Which operators carry a lower bound: 6 electrons in 5 orbitals of sulfur dioxide with its S–O3 bond stretched to 2.00 Å

Sulfur dioxide (O₂S, SMILES O=S=O, with its heavy atoms numbered from the left), with its S–O3 bond stretched from 1.43 to 2.00 Å. Bond lengths in Å: O1–S 1.43. We keep 6 electrons in 5 delocalized RHF/6-31G orbitals, named by their main parts, and freeze the other 26. Filled in the mean field: 1 = sp(S) + σ(S–O3), 2 = π(O1–S), 3 = sp(S) − σ(S–O3). Empty: 4 = π*(O1–S), 5 = σ*(S–O3).

Let a_p and b_p remove an up and a down electron from orbital p, and E_pq = a_p†a_q + b_p†b_q. Then H = Σ h_pq E_pq + ½ Σ (pq|rs) (E_pq E_rs − δ_qr E_ps) is defined by these rounded integrals, with h_pq = h_qp and (pq|rs) = (qp|rs) = (rs|pq). Any others are set to zero. That can drop small repulsion integrals, apart from their mean field, which we add to h. With that and the rounding, this H is only a model of the active space. Energies are in millihartree.
h11 = −2971, h22 = −2464, h33 = −2507, h44 = −2274, h55 = −1741, h13 = −34, h15 = −195, h24 = 173, h35 = 250
(11|11) = 556, (11|22) = 352, (11|33) = 466, (11|44) = 400, (11|55) = 366, (22|22) = 512, (22|33) = 336, (22|44) = 469, (22|55) = 258, (33|33) = 464, (33|44) = 364, (33|55) = 389, (44|44) = 461, (44|55) = 292, (55|55) = 629
(12|12) = 35, (13|13) = 102, (14|14) = 60, (15|15) = 43, (23|23) = 10, (24|24) = 162, (25|25) = 5, (34|34) = 15, (35|35) = 101, (45|45) = 9
(11|13) = 4, (11|15) = 61, (11|24) = −99, (11|35) = −58, (22|13) = 11, (22|15) = 33, (22|24) = 101, (22|35) = −57, (33|13) = 12, (33|15) = 18, (33|24) = −67, (33|35) = −39, (44|13) = 13, (44|15) = 36, (44|24) = 47, (44|35) = −51, (55|13) = −84, (55|15) = −43, (55|24) = −37, (55|35) = 130
(12|14) = −45, (12|23) = 5, (12|25) = 7, (12|34) = −7, (12|45) = −10, (13|15) = −15, (13|24) = −7, (13|35) = −41, (14|23) = −7, (14|25) = −9, (14|34) = 10, (14|45) = 13, (15|24) = −15, (15|35) = −44, (23|25) = −3, (23|34) = −12, (23|45) = 4, (24|35) = 11, (25|34) = 4, (25|45) = −5, (34|45) = −4

E₀ is the lowest energy of this finite-basis H for 6 electrons with total spin 0. ⟨H⟩ is linear in the moments γ_pq = ⟨E_pq⟩ and Γ(pq|rs) = ⟨E_pq E_rs⟩ − δ_qr γ_ps, the spin-free one- and two-electron reduced density matrices (RDMs). As H is real, we can take the state to be real, with γ_pq = γ_qp and Γ(pq|rs) = Γ(rs|pq) = Γ(qp|sr). Minimizing ⟨H⟩ over all values of the moments that meet a chosen set of necessary conditions is a semidefinite program, and gives a lower bound (the variational 2-RDM method, or bootstrap).

Our operators are the excitations E_pq, the triplet excitations M_pq = √6 b_p†a_q, the singlet pairs S_pq = b_q a_p + b_p a_q, the triplet pairs T_pq = √6 a_q a_p, the hole pairs S† and T†, and c_p = √2 a_p and c†. The square roots only clear fractions. Averaging a state over all directions of its spin leaves γ and Γ unchanged, so we always do so, for trial states too. Then γ and Γ determine the averages of our operators' products. Normal ordering gives
⟨E_pq†E_rs⟩ = δ_pr γ_qs + Γ(qp|rs)
⟨M_pq†M_rs⟩ = 3δ_pr γ_qs − Γ(qp|rs) − 2Γ(qs|rp)
⟨S_pq†S_rs⟩ = Γ(pr|qs) + Γ(ps|qr)
⟨T_pq†T_rs⟩ = Γ(pr|qs) − Γ(ps|qr)
For holes, add 2δ_pq w_rs + 2δ_rs w_pq − δ_ps w_rq − δ_rq w_ps to each Γ(pq|rs), where w = δ − γ.

The N-representability conditions that we impose are:
- Sum rules, two for the number of electrons and one for the total spin: R = Σ γ_pp − 6, R_pq = Σ_r Γ(pq|rr) − 5γ_pq and V_pq = Σ_r Γ(pr|rq) + γ_pq are zero.
- Box bounds: 0 ≤ γ_pp ≤ 2, 0 ≤ Γ(pp|qq) ≤ 4, and any other γ is within ±1 and Γ within ±2.
- ⟨A†A⟩ ≥ 0 for each single operator A above.
- The square O†O has ⟨O†O⟩ ≥ 0 for every real combination O of the operators in a chosen basis, so that their moment matrix ⟨A†B⟩ is positive semidefinite. It has a block for each type of operator, and the constant 1 counts as type E. Complete blocks give the P (S, T), Q (S†, T†) and G (E, M) conditions.

This H is small enough to diagonalize, so we do that first. To make a trial state, we take the main kets of the exact lowest state, and optimize and round their amplitudes. This trial state, which we don't normalize, gives an upper bound. In its kets, pq creates the singlet pair a_p†b_q† + a_q†b_p†, and pp creates a_p†b_p†.
ψ = 200|11 22 33⟩ − 53|11 33 44⟩ − 22|11 22 55⟩ + 8|11 22 35⟩ − 8|13 22 55⟩ − 7|22 33 44⟩ + 6|11 44 55⟩ − 5|11 24 33⟩ − 5|22 33 55⟩ − 3|11 22 44⟩ + 3|11 23 45⟩ − 3|12 33 45⟩ − 2|11 35 44⟩ + 2|13 22 44⟩ + 2|13 44 55⟩ − 2|15 22 33⟩ + |11 24 55⟩ + |33 44 55⟩
Its energy is U ≈ −10091.893, and its correlation energy, counted from its first ket, is 62. The orbitals hold 1.99, 1.87, 1.97, 0.14 and 0.04 electrons, each rounded separately. By the gap we mean U minus the lower bound, and by a gain or loss a rise or fall of the lower bound. We also use E₀ to judge our progress and decide when to stop.

We start with all 111 operators in the basis. The bound is then −10093.684, and the gap is 1.791. Adding the T1 and T2 conditions as well, ⟨O†O + OO†⟩ ≥ 0 for every cubic O, would leave 0.225. The question is which of our operators the bound needs, if we let the gap grow to a limit of about 8.92. Choices are made before rounding, and ties or very near ties are broken arbitrarily. Gains, losses and computed bounds follow from the rounded gaps, so a very small gain or loss shows as zero. Moments, matrix entries, weights and other diagnostics are each rounded from unrounded values, so they can disagree in the last digits, or show as zero when small. Numbers are computed in floating point unless they are called proved. Proved bounds are rounded outwards, and the windows between them come from the printed numbers, as do percentages. By the minimizer we mean the optimal moments, taken near their analytic centre if they aren't unique.

Leaving aside the smallest blocks:
block | operators | gap without it | gap with no other block
E | 26 | 14.97 | 59.3
M | 25 | 3.68 | 468
S | 15 | 3.12 | 1147
S† | 15 | 9.11 | 816
T | 10 | 1.791 | 6168
T† | 10 | 1.918 | 6166

The dual solution is a certificate: it writes ⟨H⟩ as the bound plus nonnegative terms, such as weighted squares. A term's slack is its value in ψ, so the slacks add up to the gap and show where the bound, or ψ, falls short. In a tight certificate, an operator's square can therefore have a large weight only if the operator nearly annihilates ψ. A certificate's split into squares isn't unique, so squares that we quote in different places can come from different splits.

These are some of the certificate's main squares:
weight | operator | slack
147 | E24 − 0.29 E33 + 0.27 E42 − 0.24 E55 + … | 0.19
124 | E35 − 0.58 E15 + 0.42 E55 − 0.32 E13 + … | 0.14
96 | S11† + 0.5 S13† + 0.33 S33† + 0.21 S22† + … | 0.07
68 | S24† + 0.53 S22† − 0.15 S15† + 0.11 S44† + … | 0.05
61 | M35 − 0.3 M15 + 0.13 M11 − 0.12 M53 + … | 0.09
61 | S35 + 0.93 S55 − 0.49 S15 + 0.06 S33 + … | 0.11
33 | E13 − 0.85 E55 + 0.66 E22 + 0.66 E44 + … | 0.13
28 | M24 + 0.32 M11 − 0.27 M42 − 0.21 M15 + … | 0.06
The sum E33 + E55 counts the electrons in sp(S) − σ(S–O3) and σ*(S–O3) together, and that number fluctuates much less than its parts: its variance is 0.0075 in ψ, against 0.055 for E33 alone.
Since E35 puts an electron into the nearly full sp(S) − σ(S–O3), it nearly annihilates ψ, and its square averages to only 0.034 there.
The operator S13† + 0.4 S33† puts an electron into the combination of orbitals φ1 + 0.4φ3 (where φ_p is orbital p), which already holds 2.00 electrons. So its square averages to only 0.0010 in ψ, against 0.0066 for S13† alone.

Losses from leaving out sum rules instead: the R_pp → 0.000; the other R_pq → 0.000; the spin rules → 0.103; all but R → 0.578.

We first remove the whole of blocks T, c and c†, which leaves a gap of 1.791. We then try removing each operator in turn, and drop the constant, E11, E32, M22, M25, M45, M54, S12, S14, S23, S25, S34, S45, S25†, S34†, T13†, T35† and T45†, which add little. That leaves a gap of 1.823. From here we remove one operator at a time. Removing an operator is like adding an infinite ε to its diagonal entry in the moment matrix. As ε grows, the bound falls at the rate Z, the operator's diagonal entry in the certificate's Gram matrix. But Z shrinks as other operators take over, at first over the range r = −Z/(dZ/dε). So Zr is a rough guide to the loss. It is usually too low, and far too low if the others can't take over fully. One extra solve gives Z and r for every operator, from the interior-point solver's Hessian on the central path at a barrier weight of gap/200. The first time, we try every removal by solving again. After that we try the four with the least Zr, five at random, and those that lost least when last tried. We take the one that loses least, and the tables show it with a random sample of the others that we tried.

Next we remove these, with the gap after each: M23 → 1.835; M52 → 1.847; E43 → 1.871; S24 → 1.895; S14† → 1.923; S12† → 1.956.

With 67 operators left, the gap is 1.956. We try 11 removals, and show 6.
operator | Z | r | Zr | loss
E23 | 0.39 | 0.073 | 0.028 | 0.029
E34 | 2.1 | 0.0068 | 0.014 | 0.026
M12 | 16 | 0.0063 | 0.10 | 0.077
M21 | 0.42 | 0.12 | 0.050 | 0.037
M55 | 5.8 | 0.0052 | 0.030 | 0.062
S35† | 15 | 0.0015 | 0.023 | 0.824
We remove E34, which moves an electron from π*(O1–S) to sp(S) − σ(S–O3).
The new minimizer has Γ(25|43) = 0.029 (0.000 in ψ; coefficient 8 in ⟨H⟩, counting every term with this moment), γ44 = 0.138, γ55 = 0.039, Γ(25|52) = −0.033 and Γ(34|43) = −0.132. For O = E25 − E34,
⟨O†O⟩ = [γ55 + Γ(25|52)] + [γ44 + Γ(34|43)] − 2Γ(25|43) = 0.006 + 0.006 − 0.058 = −0.046, against 0.0059 in ψ.

With 66 operators left, the gap is 1.982. We try 10 removals, and show 7.
operator | Z | r | Zr | loss
E14 | 88 | 0.0061 | 0.54 | 0.330
E23 | 0.17 | 0.071 | 0.012 | 0.032
M21 | 0.45 | 0.12 | 0.054 | 0.042
M31 | 8.2 | 0.030 | 0.25 | 0.304
M33 | 10 | 0.0085 | 0.085 | 0.081
S45† | 0.036 | 0.68 | 0.024 | 0.043
T14† | 54 | 0.0081 | 0.44 | 0.263
We remove E23, which moves an electron from sp(S) − σ(S–O3) to π(O1–S).
The new minimizer has Γ(14|32) = −0.036 (0.00 in ψ; coefficient −14 in ⟨H⟩), γ33 = 1.966, γ44 = 0.138, γ55 = 0.039, Γ(14|41) = −0.134, Γ(14|54) = −0.003, Γ(23|32) = −1.836, Γ(23|54) = −0.039 and Γ(45|54) = −0.006. For O = E14 + 0.4 E23 + 0.4 E45,
⟨O†O⟩ = [γ44 + Γ(14|41)] + 0.16[γ33 + Γ(23|32)] + 0.16[γ55 + Γ(45|54)] + 0.8Γ(14|32) + 0.8Γ(14|54) + 0.32Γ(23|54) = 0.0040 + 0.0208 + 0.0053 − 0.0288 − 0.0024 − 0.0125 = −0.0136, against 0.023 in ψ.

Next we remove M32, which leaves a gap of 2.022.

With 64 operators left, the gap is 2.022. We try 9 removals, and show 8.
operator | Z | r | Zr | loss
E12 | 79 | 0.012 | 0.95 | 0.659
M21 | 0.11 | 0.14 | 0.015 | 0.024
M33 | 7.3 | 0.0073 | 0.053 | 0.064
M34 | 2.5 | 0.014 | 0.035 | 0.024
M43 | 0.0077 | 3.1 | 0.024 | 0.023
M44 | 9.4 | 0.0080 | 0.075 | 0.262
S45† | 0.044 | 0.74 | 0.033 | 0.053
T34† | 9.2 | 0.061 | 0.56 | 0.433
We remove M43, which moves an electron from sp(S) − σ(S–O3) to π*(O1–S) and flips its spin.
The new minimizer has Γ(14|32) = −0.05 (0.00 in ψ; coefficient −14 in ⟨H⟩). For A = M34, B = M12, C = M21 and D = M43,
⟨A†A⟩ = 3γ44 − 2Γ(33|44) − Γ(34|43) = 0.0229
⟨A†B⟩ = −Γ(12|43) − 2Γ(13|42) = 0.0065, ⟨B†B⟩ = 3γ22 − 2Γ(11|22) − Γ(12|21) = 0.0193
⟨A†C⟩ = −Γ(12|34) − 2Γ(14|32) = 0.0503, ⟨B†C⟩ = −3Γ(12|12) = −0.0562, ⟨C†C⟩ = 3γ11 − 2Γ(11|22) − Γ(12|21) = 0.396
⟨A†D⟩ = −3Γ(34|34) = 0.223, ⟨B†D⟩ = −Γ(12|34) − 2Γ(14|32) = 0.050, ⟨C†D⟩ = −Γ(12|43) − 2Γ(13|42) = 0.01, ⟨D†D⟩ = 3γ33 − 2Γ(33|44) − Γ(34|43) = 5.50
So O = A − 0.9B − 0.25C − 0.03D has ⟨O†O⟩ = −0.0044, against 0.023 in ψ.

Next we remove these, with the gap after each: M34 → 2.046; M21 → 2.063.

With 61 operators left, the gap is 2.063. We try 12 removals, and show 8.
operator | Z | r | Zr | loss
E25 | 3.5 | 0.013 | 0.046 | 0.097
M13 | 14 | 0.019 | 0.27 | 0.617
M33 | 5.5 | 0.0050 | 0.028 | 0.037
M35 | 45 | 0.015 | 0.68 | 1.47
M41 | 0.021 | 1.8 | 0.038 | 0.043
S22 | 0.49 | 0.090 | 0.044 | 0.163
S45† | 0.045 | 0.80 | 0.036 | 0.072
T23† | 8.0 | 0.038 | 0.30 | 0.427
We remove M33, which flips the spin in sp(S) − σ(S–O3).
The new minimizer has Γ(15|33) = −0.049 (−0.034 in ψ; coefficient 36 in ⟨H⟩) and Γ(33|35) = 0.0802 (0.0778 in ψ; coefficient −78 in ⟨H⟩). For A = M33, B = M13, C = M31 and D = M35,
⟨A†A⟩ = 3γ33 − 3Γ(33|33) = 0.0176
⟨A†B⟩ = −3Γ(13|33) = −0.0100, ⟨B†B⟩ = 3γ33 − 2Γ(11|33) − Γ(13|31) = 0.014
⟨A†C⟩ = 3γ13 − 3Γ(13|33) = 0.0278, ⟨B†C⟩ = −3Γ(13|13) = −0.0290, ⟨C†C⟩ = 3γ11 − 2Γ(11|33) − Γ(13|31) = 0.088
⟨A†D⟩ = 3γ35 − 3Γ(33|35) = −0.0281, ⟨B†D⟩ = −3Γ(13|53) = 0.008, ⟨C†D⟩ = 3γ15 − Γ(13|35) − 2Γ(15|33) = 0.012, ⟨D†D⟩ = 3γ55 − 2Γ(33|55) − Γ(35|53) = 0.090
So O = A − 0.5B − 0.5C + 0.4D has ⟨O†O⟩ = −0.0053, against 0.0062 in ψ.

Next we remove these, with the gap after each: M12 → 2.129; M14 → 2.134; M41 → 2.134; S23† → 2.224; S45† → 2.224.

With 55 operators left, the gap is 2.224. We try 9 removals, and show 8.
operator | Z | r | Zr | loss
E24 | 98 | 0.014 | 1.4 | 8.37
E25 | 3.9 | 0.013 | 0.051 | 0.139
E31 | 9.0 | 0.034 | 0.31 | 0.582
E42 | 7.6 | 0.20 | 1.5 | 12.50
E52 | 0.054 | 1.3 | 0.070 | 0.103
M55 | 3.6 | 0.023 | 0.083 | 0.396
S13 | 0.38 | 0.83 | 0.32 | 0.456
T24† | 61 | 0.0018 | 0.11 | 0.121
We remove E52, which moves an electron from π(O1–S) to σ*(S–O3).
The new minimizer has Γ(14|41) = −0.1361 (−0.1334 in ψ; coefficient 60 in ⟨H⟩) and Γ(14|25) = 0.053 (0.028 in ψ; coefficient −18 in ⟨H⟩). For A = E14, B = E45, C = E41 and D = E52,
⟨A†A⟩ = γ44 + Γ(14|41) = 0.00362
⟨A†B⟩ = Γ(14|54) = −0.0034, ⟨B†B⟩ = γ55 + Γ(45|54) = 0.037
⟨A†C⟩ = Γ(14|14) = −0.070, ⟨B†C⟩ = γ15 + Γ(14|45) = −0.03, ⟨C†C⟩ = γ11 + Γ(14|41) = 1.85
⟨A†D⟩ = Γ(14|25) = 0.053, ⟨B†D⟩ = Γ(25|45) = 0.01, ⟨C†D⟩ = Γ(14|52) = 0.00, ⟨D†D⟩ = γ22 + Γ(25|52) = 1.83
So O = A + 0.1B + 0.04C − 0.03D has ⟨O†O⟩ = −0.0012, against 0.0011 in ψ.

With 54 operators left, the gap is 2.327. We try 15 removals, and show 5.
operator | Z | r | Zr | loss
E45 | 4.6 | 0.023 | 0.11 | 0.140
S13† | 152 | 0.030 | 4.6 | 63.5
S44† | 2.3 | 0.71 | 1.6 | 10.12
T15† | 7.4 | 0.011 | 0.081 | 0.222
T25† | 0.24 | 0.57 | 0.14 | 0.254
We remove E45, which moves an electron from σ*(S–O3) to π*(O1–S). That makes S44 matter more: its loss rises from 0.352 to 5.42.
The new minimizer has Γ(12|45) = 0.030 (0.018 in ψ; coefficient −20 in ⟨H⟩). For A = E12, B = E21, C = E45 and D = E54,
⟨A†A⟩ = γ22 + Γ(12|21) = 0.0094
⟨A†B⟩ = Γ(12|12) = 0.0196, ⟨B†B⟩ = γ11 + Γ(12|21) = 0.136
⟨A†C⟩ = Γ(12|54) = 0.0002, ⟨B†C⟩ = Γ(12|45) = 0.030, ⟨C†C⟩ = γ55 + Γ(45|54) = 0.037
⟨A†D⟩ = Γ(12|45) = 0.0299, ⟨B†D⟩ = Γ(12|54) = 0.000, ⟨C†D⟩ = Γ(45|45) = 0.013, ⟨D†D⟩ = γ44 + Γ(45|54) = 0.137
So O = A − 0.2B + 0.2C − 0.2D has ⟨O†O⟩ = −0.0014, against 0.0057 in ψ.

Next we remove these, with the gap after each: T15† → 2.610; T24† → 2.610; E41 → 2.703; S35 → 2.904.

With 49 operators left, the gap is 2.904. We try 14 removals, and show 8.
operator | Z | r | Zr | loss
E21 | 2.6 | 0.10 | 0.26 | 0.45
E25 | 4.2 | 0.042 | 0.18 | 0.81
M31 | 9.3 | 0.15 | 1.4 | 2.08
S11 | 0.11 | 2.3 | 0.25 | 0.43
S44 | 14 | 0.032 | 0.45 | 5.70
T23† | 2.3 | 0.070 | 0.16 | 0.33
T25† | 0.18 | 0.52 | 0.094 | 0.20
T34† | 4.7 | 0.084 | 0.39 | 0.55
We remove T25†, which puts a triplet pair into π(O1–S) and σ*(S–O3).
The new minimizer has γ24 = −0.041 (−0.035 in ψ; coefficient 346 in ⟨H⟩) and γ15 = −0.035 (−0.015 in ψ; coefficient −390 in ⟨H⟩). For A = T12†, B = T14† and C = T25†,
⟨A†A⟩ = 6 − 3γ11 − 3γ22 + Γ(11|22) − Γ(12|21) = 0.0017
⟨A†B⟩ = −3γ24 + Γ(11|24) − Γ(12|41) = 0.0045, ⟨B†B⟩ = 6 − 3γ11 − 3γ44 + Γ(11|44) − Γ(14|41) = 0.023
⟨A†C⟩ = 3γ15 + Γ(12|25) − Γ(15|22) = −0.034, ⟨B†C⟩ = Γ(12|45) − Γ(15|42) = 0.054, ⟨C†C⟩ = 6 − 3γ22 − 3γ55 + Γ(22|55) − Γ(25|52) = 0.40
So O = A − 0.4B + 0.1C has ⟨O†O⟩ = −0.0053, against 0.0049 in ψ.

With 48 operators left, the gap is 3.10. We try 10 removals, and show 7.
operator | Z | r | Zr | loss
E14 | 14 | 0.0078 | 0.11 | 0.58
E21 | 2.4 | 0.093 | 0.22 | 0.40
E25 | 4.3 | 0.035 | 0.15 | 0.77
S11 | 0.11 | 2.3 | 0.25 | 0.40
S15 | 4.4 | 0.053 | 0.23 | 0.40
S33 | 1.2 | 1.7 | 2.0 | 2.44
T23† | 2.3 | 0.066 | 0.15 | 0.35
We remove T23†, which puts a triplet pair into π(O1–S) and sp(S) − σ(S–O3).
The new minimizer has Γ(13|22) = 0.002 (0.020 in ψ; coefficient 22 in ⟨H⟩) and γ13 = 0.016 (0.011 in ψ; coefficient −68 in ⟨H⟩). For A = T12† and B = T23†,
⟨A†A⟩ = 6 − 3γ11 − 3γ22 + Γ(11|22) − Γ(12|21) = 0.009
⟨A†B⟩ = 3γ13 + Γ(12|23) − Γ(13|22) = 0.042, ⟨B†B⟩ = 6 − 3γ22 − 3γ33 + Γ(22|33) − Γ(23|32) = 0.033
So O = A − 0.8B has ⟨O†O⟩ = −0.037, against 0.0016 in ψ.

With 47 operators left, the gap is 3.45. We try 11 removals, and show 7.
operator | Z | r | Zr | loss
E14 | 14 | 0.012 | 0.17 | 0.60
E22 | 19 | 0.27 | 5.1 | 22.58
E24 | 57 | 0.027 | 1.5 | 38.3
M13 | 6.7 | 0.022 | 0.15 | 3.79
S11 | 0.13 | 2.2 | 0.29 | 0.46
S15 | 3.7 | 0.047 | 0.17 | 0.39
T34† | 1.0 | 0.12 | 0.12 | 0.32
We remove T34†, which puts a triplet pair into sp(S) − σ(S–O3) and π*(O1–S).
The new minimizer has γ44 = 0.149 (0.136 in ψ) and γ13 = 0.017 (0.011 in ψ; coefficient −68 in ⟨H⟩). For A = T14† and B = T34†,
⟨A†A⟩ = 6 − 3γ11 − 3γ44 + Γ(11|44) − Γ(14|41) = 0.016
⟨A†B⟩ = −3γ13 + Γ(13|44) − Γ(14|43) = −0.053, ⟨B†B⟩ = 6 − 3γ33 − 3γ44 + Γ(33|44) − Γ(34|43) = 0.073
So O = A + 0.6B has ⟨O†O⟩ = −0.021, against 0.0050 in ψ.

With 46 operators left, the gap is 3.77. We try 11 removals, and show 8.
operator | Z | r | Zr | loss
E14 | 15 | 0.013 | 0.20 | 0.61
E44 | 15 | 0.15 | 2.3 | 10.81
M13 | 7.0 | 0.018 | 0.13 | 4.80
S11 | 0.12 | 2.2 | 0.26 | 0.46
S13 | 0.82 | 1.0 | 0.82 | 1.09
S15 | 3.7 | 0.047 | 0.17 | 0.36
S15† | 64 | 0.0066 | 0.42 | 3.48
T12† | 48 | 0.084 | 4.0 | 5.22
We remove S15, which takes a singlet pair from sp(S) + σ(S–O3) and σ*(S–O3).
The new minimizer has Γ(14|54) = −0.032 (0.000 in ψ; coefficient 26 in ⟨H⟩), Γ(11|55) = 0.067, Γ(12|52) = 0.008, Γ(15|51) = −0.032, Γ(22|22) = 1.86, Γ(24|24) = −0.486 and Γ(44|44) = 0.132. For O = S44 + 0.8 S15 + 0.3 S22,
⟨O†O⟩ = 2Γ(44|44) + 0.64[Γ(11|55) + Γ(15|51)] + 0.18Γ(22|22) + 3.2Γ(14|54) + 1.2Γ(24|24) + 0.96Γ(12|52) = 0.264 + 0.022 + 0.335 − 0.102 − 0.583 + 0.008 = −0.056, against 0.031 in ψ.

Next we remove E21, which leaves a gap of 4.47.

With 44 operators left, the gap is 4.47. We try 14 removals, and show 7.
operator | Z | r | Zr | loss
E25 | 2.5 | 0.017 | 0.043 | 4.00
E31 | 11 | 0.050 | 0.55 | 1.01
M51 | 0.14 | 3.1 | 0.43 | 0.86
M53 | 0.44 | 1.8 | 0.79 | 2.47
S11 | 0.11 | 2.3 | 0.25 | 0.40
S22 | 0.55 | 0.22 | 0.12 | 0.48
S55† | 0.22 | 1.3 | 0.29 | 1.14
We remove S11, which takes a singlet pair from sp(S) + σ(S–O3).
The new minimizer has Γ(34|34) = −0.087 (−0.03 in ψ; coefficient 15 in ⟨H⟩), Γ(14|14) = −0.106 (−0.06 in ψ; coefficient 60 in ⟨H⟩), Γ(44|44) = 0.1302 (0.1336 in ψ), Γ(11|11) = 1.98, Γ(12|12) = 0.03, Γ(13|13) = 0.01, Γ(22|22) = 1.861, Γ(23|23) = 0.02, Γ(24|24) = −0.4858 and Γ(33|33) = 1.96. For O = S44 + 0.26 S22 + 0.05 S11 + 0.04 S33,
⟨O†O⟩ = 2Γ(44|44) + 0.1352Γ(22|22) + 0.005Γ(11|11) + 0.0032Γ(33|33) + 1.04Γ(24|24) + 0.2Γ(14|14) + 0.16Γ(34|34) + 0.052Γ(12|12) + 0.0416Γ(23|23) + 0.008Γ(13|13) = 0.5282 (diagonal) − 0.5379 (cross terms) = −0.0097, against 0.0069 in ψ.

With 43 operators left, the gap is 4.87. We try 13 removals, and show 6.
operator | Z | r | Zr | loss
E51 | 0.72 | 1.4 | 1.0 | 1.74
M35 | 29 | 0.061 | 1.8 | 21.89
S22 | 0.30 | 0.18 | 0.054 | 0.39
S44 | 3.7 | 0.012 | 0.044 | 4.98
S15† | 112 | 0.018 | 2.0 | 92.1
S55† | 0.31 | 1.6 | 0.50 | 2.27
We remove S22, which takes a singlet pair from π(O1–S).

Next we remove these, with the gap after each: S13 → 6.48; E12 → 8.12.

With 40 operators left, the gap is 8.12. We try 12 removals, and show 6.
operator | Z | r | Zr | loss
E13 | 37 | 0.024 | 0.89 | 1.76
E14 | 2.0 | 0.024 | 0.048 | 3.98
E22 | 20 | 0.47 | 9.4 | 23.2
E31 | 13 | 0.070 | 0.91 | 1.54
E54 | 2.2 | 0.086 | 0.19 | 0.16
M11 | 63 | 0.053 | 3.3 | 178.4
We remove E54, which moves an electron from π*(O1–S) to σ*(S–O3).

Every removal that we try now would take the gap past our limit, so we stop. A check of all the removals shows that we missed that of S33, which would leave it at 8.91. We end with these 39 operators, for which the bound is −10100.17 and the gap is 8.28:
Block E: all but the constant, E11, E12, E21, E23, E32, E34, E41, E43, E45, E52 and E54
Block M: M11, M13, M15, M24, M31, M35, M42, M44, M51, M53, M55
Block S: S33, S44, S55
Block S†: all but S12†, S14†, S23†, S25†, S34† and S45†
Block T†: T12†, T14†

Losses don't add. Two operators that can stand in for each other lose more together than the sum, and two that need each other lose less. We try a random 40 of the 443 pairs that share an orbital or a block. These are the three that lose most relative to the sum, the two that lose least, and three more at random:
A | B | without A | without B | without both
E33 | E55 | 15.04 | 73.6 | 186.9
E53 | M53 | 7.20 | 4.40 | 13.98
E55 | M35 | 73.6 | 23.7 | 295
E55 | M51 | 73.6 | 2.18 | 80.8
M15 | M42 | 52.2 | 21.52 | 63.5
M31 | M42 | 3.66 | 21.52 | 51.9
M53 | S33 | 4.40 | 0.63 | 7.97
S11† | S44† | 372 | 238.1 | 494

The sum-of-squares certificate for the conditions that we chose, rounded to rational numbers and verified in exact arithmetic, proves E₀ ≥ −10100.18. These are some of its main squares:
weight | operator | slack
175 | E35 + 0.64 E55 − 0.42 E13 − 0.3 E15 + … | 1.1
153 | S24† + 0.42 S22† + 0.08 S44† + … | 0.2
67 | M11 + 0.57 M24 + 0.46 M15 + 0.32 M31 + … | 0.5
49 | E24 + 0.48 E22 − 0.45 E33 + 0.44 E44 + … | 0.5
45 | M35 − 0.35 M15 − 0.23 M55 − 0.15 M13 + … | 0.3
35 | M24 − 0.48 M44 − 0.29 M42 − 0.27 M15 + … | 0.6
Since E13 puts an electron into the nearly full sp(S) + σ(S–O3), it nearly annihilates ψ, and its square averages to only 0.011 there.

With the trial state, we have proved −10100.18 ≤ E₀ ≤ −10091.89, a window of 8.29, or 13% of ψ's correlation energy. Our earlier diagonalization gave E₀ ≈ −10092.10, so the lower bound is off by 8.08 and the upper by 0.21.